Rydberg blockade on a 10-site fragment of the simple cubic lattice, at detuning Δ = 1.5

Among 10 atoms, the blockaded pairs are 1–4, 2–4, 3–4, 3–6, 4–5, 4–7, 4–9, 5–8, 6–7, 7–8, 7–10, 9–10. No such pair may be doubly excited. In units of half the Rabi frequency, H = −Σ σˣᵢ − Δk on the allowed configurations, where k counts excited atoms and Δ = 1.5. Bound the lowest energy E₀.

Bounds, including those on Hψ/ψ, ⟨k⟩ and the cliques' levels, are rounded outwards (lower ones down, upper ones up). Widths come from the printed bounds.

Keeping the blockade only inside the cliques {1,4}, {2}, {3,6}, {5,8}, {7}, {9,10} enlarges the space, which can only lower the energy. Each clique is then a superatom whose drive grows as √size, with lowest level −(1.5 + √(2.25 + 4×2))/2 > −2.351 and −(1.5 + √(2.25 + 4×1))/2 = −2, so E₀ ≥ −4×2.351 − 2×2 = −13.404.

Off-diagonal elements are ≤ 0, so E₀ ≥ min Hψ/ψ for any ψ > 0 (Barta). The N(k) configurations with k excitations leave at most F(k) atoms free to be excited. Take ψ = 1.3ᵏ. Then Hψ/ψ (last column) is lowest for an excited set that leaves the most free:
k | N | such a set | its free atoms | F | −k/1.3 − 1.5k − 1.3F ≥
0 | 1 | {} | {1…10} | 10 | −13
1 | 10 | {1} | {2,3,5…10} | 8 | −12.67
2 | 33 | {1,2} | {3,5…10} | 7 | −13.64
3 | 51 | {1,2,3} | {5,7,8,9,10} | 5 | −13.31
4 | 39 | {1,2,3,5} | {7,9,10} | 3 | −12.98
5 | 13 | {1,2,3,5,7} | {9} | 1 | −12.65
6 | 1 | {1,2,3,5,7,9} | {} | 0 | −13.62
So this ψ gives E₀ ≥ −13.64. From above, ψ = 1.7ᵏ weights the rows by N×2.89ᵏ ≈ 1, 28.9, 276, 1231, 2721, 2621, 583. The unrounded weights give ⟨k⟩ ≥ 4.256, so E₀ ≤ −(1.5 + 2/1.7)⟨k⟩ ≤ −11.39.

Now let ψ be any function of k. Barta gives E₀ ≥ −13.03 if every ratio r(k) = ψ(k+1)/ψ(k) has F(k)r(k) ≤ 13.03 − 1.5k − k/r(k−1). Rounding each down:
  r(0) = 13.03/10 → 1.303
  r(1) = (13.03 − 1.5 − 1/1.303)/8 → 1.345
  r(2) = (13.03 − 3 − 2/1.345)/7 → 1.22
  r(3) = (13.03 − 4.5 − 3/1.22)/5 → 1.214
  r(4) = (13.03 − 6 − 4/1.214)/3 → 1.245
  r(5) = (13.03 − 7.5 − 5/1.245)/1 → 1.513
and finally 13.03 − 9 − 6/1.513 ≈ 0.064 ≥ 0. This is a tridiagonal eigenproblem with squared off-diagonals (k+1)F(k) = 10, 16, 21, 20, 15, 6. Rayleigh's upper bound replaces F(k) by its mean (k+1)N(k+1)/N(k), giving 10, 2²×33/10 ≈ 13.2, 3²×51/33 ≈ 13.9, 4²×39/51 ≈ 12.2, 5²×13/39 ≈ 8.33, 6²×1/13 ≈ 2.77.

Or each excited atom brings its own factor:
atoms | neighbours | factor | true occupation ≈
1, 2 | 1: {4} | 1.85 | 0.80
3, 5, 9 | 3: {4,6} | 1.58 | 0.77
6, 8, 10 | 6: {3,7} | 0.74 | 0.02
7 | 7: {4,6,8,10} | 1.58 | 0.73
4 | 4: {1,2,3,5,7,9} | 0.39 | <0.0001
Of the 148 configurations, none is worse than the first of these three:
  {6,8,10} excited, {1,2,4} free: −4.5 − 3/0.74 − 2×1.85 − 0.39 ≥ −12.645
  {1,2,6,8,10} excited, none free: −7.5 − 2/1.85 − 3/0.74 ≥ −12.636
  none excited, all free: −2×1.85 − 4×1.58 − 0.39 − 3×0.74 ≥ −12.630
So E₀ ≥ −12.645, against −13.64 with one factor.

Barta's and Rayleigh's bounds, each optimized separately, with parameters counted after symmetry and widths relative to the 3.0653 that driving provably gains below −9:
  ψ(k), from the two tridiagonal eigenvalues (6 parameters): [−13.0219, −11.4410], 52%
  a factor per excited atom (5 parameters): [−12.6193, −12.0588], 18%
  × a function of k (10 parameters): [−12.3799, −12.0597], 10%
  × a factor per free atom (14 parameters): [−12.1071, −12.0647], 1.4%
  × second-neighbour pair factors (19 parameters): [−12.0859, −12.0650], 0.68%
  eigenvector (all 148 configurations): [−12.0654, −12.0653]

Eigenvectors also give E₀ ≥ −10.9284 at Δ = 1.25 and −13.2647 at 1.75. By concavity in Δ, the ground state's ⟨k⟩ lies between 4(12.0653 − 10.9284) = 4.5476 and 4(13.2647 − 12.0653) = 4.7976.